Uncertainty principles compared for a three-term power-law potential in three dimensions

(a) A particle in three dimensions has H = −∇² + V with V = 2r⁴ + r² + 2/r² (ħ²/2m = 1). E₀ is its lowest energy. Find which inequalities for the kinetic energy T bound E₀, and how well.
(b) A particle in three dimensions has H = −∇² + V with V = 2r⁴ + r² + 4/r² (ħ²/2m = 1). E₀ is its lowest energy with angular momentum ℓ = 1. The rest is as in (a).
(c) A particle in three dimensions has H = −∇² + V with V = 2r⁴ + r² + 8/r² (ħ²/2m = 1). E₀ is its lowest energy with angular momentum ℓ = 3. The rest is as in (a).

Bounds are rounded outwards (lower ones down, upper ones up). Gaps and percentages come from the rounded numbers as printed.

(a) The ground state has no node, so work among radial states. Here ∇²ψ = ψ″ + 2ψ′/r, with weight r².

The radial field r^q has divergence (q + 2)r^(q − 1), so Cauchy–Schwarz gives 4T⟨r^(2q)⟩ ≥ (q + 2)²⟨r^(q − 1)⟩². The power means ⟨r^k⟩^(1/k) grow with k.

Hardy, q = −1. T ≥ (1/4)⟨1/r²⟩, so H ≥ U = 2r⁴ + r² + 9/(4r²), and
  r²(U − 39/8) = 2r⁶ + r⁴ − 39r²/8 + 9/4 = (r² − 3/4)²(2r² + 4) ≥ 0
gives E₀ ≥ 39/8 > 4.87.

Coulomb, q = 0. With s = 1/⟨1/r⟩, T ≥ 1/s², while ⟨r⁴⟩ ≥ s⁴, ⟨r²⟩ ≥ s² and ⟨1/r²⟩ ≥ 1/s². So ⟨H⟩ ≥ F = 2s⁴ + s² + 3/s², and
  s²(F − 523/90) = 2s⁶ + s⁴ − 523s²/90 + 3 = (s² − 5/6)²(2s² + 108/25) + s⁴/75 ≥ 0
gives E₀ ≥ 523/90 > 5.81.

Heisenberg, q = 1. With s = √⟨r²⟩, T ≥ 9/(4s²), while ⟨r⁴⟩ ≥ s⁴, ⟨r²⟩ = s² and ⟨1/r²⟩ ≥ 1/s². So ⟨H⟩ ≥ F = 2s⁴ + s² + 17/(4s²), and
  s²(F − 36/5) = 2s⁶ + s⁴ − 36s²/5 + 17/4 = 2s²(s² − 1)² + 5(s² − 23/25)² + 9/500 ≥ 0
gives E₀ ≥ 36/5 = 7.2.

Upper bound. The mean energy of any trial state is at least E₀. The state ψ = r e^(−ar²/2) has ⟨rⁿ⁺²⟩/⟨rⁿ⟩ = (n + 5)/(2a), and kinetic energy 7a/6. So ⟨H⟩ = 7a/6 + 35/(2a²) + 5/(2a) + 4a/3, which has a minimum near a = 2.55, and a = 5/2 gives E₀ ≤ 35/12 + 14/5 + 1 + 10/3 = 201/20 = 10.05.

So 7.20 ≤ E₀ ≤ 10.05, a gap of 52% of the zero-point energy (5.45). Numerically (uncertified) E₀ ≈ 9.983. On the same scale the lower bounds 4.87, 5.81 and 7.20 miss it by 94%, 77% and 51%, and the upper by 1.2%.

(b) Writing ψ = rYf(r), with Y a spherical harmonic, makes f a radial function in 5 dimensions, with ∇²f = f″ + 4f′/r and weight r⁴.

The radial field r^q has divergence (q + 4)r^(q − 1), so Cauchy–Schwarz gives 4T⟨r^(2q)⟩ ≥ (q + 4)²⟨r^(q − 1)⟩².

Hardy, q = −1. T ≥ (9/4)⟨1/r²⟩, so H ≥ U = 2r⁴ + r² + 25/(4r²), and
  r²(U − 55/6) = 2r⁶ + r⁴ − 55r²/6 + 25/4 = 2r²(r² − 1)² + 5(r² − 67/60)² + 11/720 ≥ 0
gives E₀ ≥ 55/6 > 9.16.

Coulomb, q = 0. With s = 1/⟨1/r⟩, T ≥ 4/s², while ⟨r⁴⟩ ≥ s⁴, ⟨r²⟩ ≥ s² and ⟨1/r²⟩ ≥ 1/s². So ⟨H⟩ ≥ F = 2s⁴ + s² + 8/s², and
  s²(F − 268/25) = 2s⁶ + s⁴ − 268s²/25 + 8 = (s² − 6/5)²(2s² + 5) + (4/5)(s² − 1)² ≥ 0
gives E₀ ≥ 268/25 = 10.72.

Heisenberg, q = 1. With s = √⟨r²⟩, T ≥ 25/(4s²), while ⟨r⁴⟩ ≥ s⁴, ⟨r²⟩ = s² and ⟨1/r²⟩ ≥ 1/s². So ⟨H⟩ ≥ F = 2s⁴ + s² + 41/(4s²), and
  s²(F − 25/2) = 2s⁶ + s⁴ − 25s²/2 + 41/4 = 2s²(s² − 5/4)² + 6(s² − 125/96)² + 119/1536 ≥ 0
gives E₀ ≥ 25/2 = 12.5.

Upper bound. The state f = r e^(−ar²/2) has ⟨rⁿ⁺²⟩/⟨rⁿ⟩ = (n + 7)/(2a), and kinetic energy 19a/10. So ⟨H⟩ = 19a/10 + 63/(2a²) + 7/(2a) + 8a/5, which has a minimum near a = 2.75, and a = 8/3 gives E₀ ≤ 76/15 + 567/128 + 21/16 + 64/15 = 5789/384 < 15.08.

So 12.50 ≤ E₀ ≤ 15.08, a gap of 32% of the height above the bottom of the well (8.02). Numerically (uncertified) E₀ ≈ 14.984. On the same scale the lower bounds 9.16, 10.72 and 12.50 miss it by 73%, 53% and 31%, and the upper by 1.2%.

(c) Writing ψ = r³Yf(r), with Y a spherical harmonic, makes f a radial function in 9 dimensions, with ∇²f = f″ + 8f′/r and weight r⁸.

The radial field r^q has divergence (q + 8)r^(q − 1), so Cauchy–Schwarz gives 4T⟨r^(2q)⟩ ≥ (q + 8)²⟨r^(q − 1)⟩².

Hardy, q = −1. T ≥ (49/4)⟨1/r²⟩, so H ≥ U = 2r⁴ + r² + 81/(4r²), and
  r²(U − 58/3) = 2r⁶ + r⁴ − 58r²/3 + 81/4 = (r² − 5/3)²(2r² + 17/3) + 2(r² − 3/2)² + 1/108 ≥ 0
gives E₀ ≥ 58/3 > 19.333.

Coulomb, q = 0. With s = 1/⟨1/r⟩, T ≥ 16/s², while ⟨r⁴⟩ ≥ s⁴, ⟨r²⟩ ≥ s² and ⟨1/r²⟩ ≥ 1/s². So ⟨H⟩ ≥ F = 2s⁴ + s² + 24/s², and
  s²(F − 863/40) = 2s⁶ + s⁴ − 863s²/40 + 24 = (s² − 7/4)²(2s² + 7) + (s² − 8/5)² + 1/400 ≥ 0
gives E₀ ≥ 863/40 = 21.575.

Heisenberg, q = 1. With s = √⟨r²⟩, T ≥ 81/(4s²), while ⟨r⁴⟩ ≥ s⁴, ⟨r²⟩ = s² and ⟨1/r²⟩ ≥ 1/s². So ⟨H⟩ ≥ F = 2s⁴ + s² + 113/(4s²), and
  s²(F − 191/8) = 2s⁶ + s⁴ − 191s²/8 + 113/4 = (s² − 7/4)²(2s² + 4) + 4(s² − 2)² ≥ 0
gives E₀ ≥ 191/8 = 23.875.

Upper bound. Take f = φ = r² e^(−7r²/4), so that f′/φ = 2/r − 7r/2. Averaging over the normalized φ², ⟨rⁿ⁺²⟩/⟨rⁿ⟩ = (n + 13)/7, so ⟨1/r²⟩ = 7/11, ⟨r²⟩ = 13/7 and ⟨r⁴⟩ = 195/49. Then
  kinetic = ⟨49r²/4 − 14 + 4/r²⟩ = 91/4 − 14 + 28/11 = 497/44
  potential = ⟨2r⁴ + r² + 8/r²⟩ = 390/49 + 13/7 + 56/11 = 8035/539
and E₀ ≤ 497/44 + 8035/539 = 56493/2156 < 26.203.

So 23.875 ≤ E₀ ≤ 26.203, a gap of 15% of the height above the bottom of the well (15.4). Numerically (uncertified) E₀ ≈ 26.1590. On the same scale the lower bounds 19.333, 21.575 and 23.875 miss it by 44%, 30% and 15%, and the upper by 0.29%.